11 + 5 unequal charges on the sphere S³ with the logarithmic repulsion −ln r

16 classical particles lie on the unit sphere in ℝ⁴: 11 of kind A with charge q = 1 and 5 of kind B with charge q = 2. A pair at chord distance r has the energy qq′ times −ln r. Enclose the lowest total energy E₀.

Bounds are rounded outwards (lower ones down, upper ones up). Unless stated otherwise, gaps come from the printed bounds.

With t = x·y = 1 − r²/2, two unit charges have f(t) = −½ ln(2 − 2t). The zonal polynomials of S³ are P₁ = t, P₂ = (4t² − 1)/3, P₃ = 2t³ − t, P₄ = (16t⁴ − 12t² + 1)/5, … By the addition theorem, Σ_ij z_i z_j P_k(t_ij) ≥ 0 for any weights z.

First take z = q. Then any h = Σ c_k P_k ≤ f with c₁, c₂, … ≥ 0 gives E₀ ≥ [441c₀ − 31h(1)]/2, as Σq = 21 and Σq² = 31. That is the Delsarte–Yudin problem for M = 441/31 ≈ 14.226 equal particles. If their low multipoles vanished, a particle's partners would have Σ t^j = M⟨t^j⟩ − 1, with the uniform average ⟨t^j⟩, that is −1, 2.5565, −1, 0.7782, −1, … The best h of degree m touches f at the nodes t of their Gauss or Radau rule, with weights w, and proves 15.5 Σ w f. The table uses the unrounded t and w.
m | t (w) | f(t) | lower bound
1 | −0.076 (13.23) | −0.3830 | −78.52
2 | −1 (2.38), 0.127 (10.85) | −0.6931, −0.2785 | −72.40
3 | −0.604 (5.31), 0.279 (7.91) | −0.5829, −0.1829 | −70.425
4 | −1 (0.08), −0.591 (5.3), 0.282 (7.85) | −0.6931, −0.5788, −0.1810 | −70.407

A single h touches f at the same t for all pairs, whatever their charges. Instead give pairs of the kinds a and b their own h_ab = c_ab + Σ G_k[a, b] P_k ≤ f. If the matrices G_k are positive semidefinite, each multipole term T_k = ½ Σ_ij q_i q_j G_k[a_i, a_j] P_k(t_ij) is nonnegative, and E is a constant plus Σ_pairs qq′(f − h_ab) + Σ T_k. A certificate of degree 4, checked in interval arithmetic, is
h_AA = −0.26875 + 0.605 P₁ + 0.2598 P₂ + 0.1113 P₃ + 0.0321 P₄
h_AB = −0.27692 + 0.5778 P₁ + 0.2201 P₂ + 0.0727 P₃ + 0.0102 P₄
h_BB = −0.28534 + 0.5519 P₁ + 0.1865 P₂ + 0.0475 P₃ + 0.0033 P₄
The G_k pass an exact positivity test, with determinants 4.7×10⁻⁵, 8.7×10⁻⁶, 1.5×10⁻⁶, 1.9×10⁻⁶. The constant is qq′c_ab for each pair, less ½q² Σ_k G_k[a, a] for each particle:
E₀ ≥ 55 × (−0.26875) + 110 × (−0.27692) + 40 × (−0.28534) − 5.5 × 1.0082 − 10 × 0.7892 = −70.09315.

Semidefinite programs give the best certificates. The middle columns are the dual optimum's nearest shell with at least 0.05 partners, as t (partners), and are uncertified.
degree | A around A | A around B | B around B | lower bound | seconds
1 | −0.025 (10) | −0.079 (11) | −0.136 (4) | −78.46 | 0.08
2 | 0.208 (8.62) | 0.12 (8.37) | 0.025 (3.75) | −72.29 | 0.1
4 | 0.449 (5.07) | 0.269 (6.19) | 0.098 (3.21) | −70.084 | 0.2
5 | 0.439 (5.4) | 0.278 (5.69) | 0.113 (3.33) | −70.0678 | 0.2
9 | 0.441 (5.33) | 0.279 (5.73) | 0.109 (3.32) | −70.0664 | 0.5
16 | 0.441 (5.33) | 0.279 (5.74) | 0.109 (3.32) | −70.0664 | 0.7

The best of 800 numerical descents has its nearest pairs in these ranges (up to four in a row).
pairs | t (partners) | energy of all such pairs
A around A | 0.52 to 0.41 (4.55), 0.04 (0.36), −0.02 to −0.08 (1.82), −0.29 to −0.3 (0.91) | −15.3083
A around B | 0.35 to 0.27 (4.8), 0.19 to 0.14 (1), −0.35 (0.8), −0.41 (0.2) | −40.5241
B around B | 0.12 to 0.11 (3.2), −0.75 (0.8) | −14.1489
So −70.0664 ≤ E₀ ≤ −69.9813. Relative to the correlation energy (the 18.73 saved over random positions), the gap is 2.3% with a single h of degree 4, and with matrices 45% at degree 1, 12% at 2, 0.55% at 4, 0.46% at 5, 0.45% at 9 and 0.45% at 16.

From unrounded values, the last gap comes from f − h on AA pairs (31%), f − h on AB pairs (20%), T₅ (14%), T₃ (11%) and other terms, each no larger (24% in all). In the degree-16 certificate, the top eigenvectors of G₁, G₂, …, times the charges, weight a B 1.9, 1.67, 1.24, 0.55 times as much as an A, against the charge ratio 2.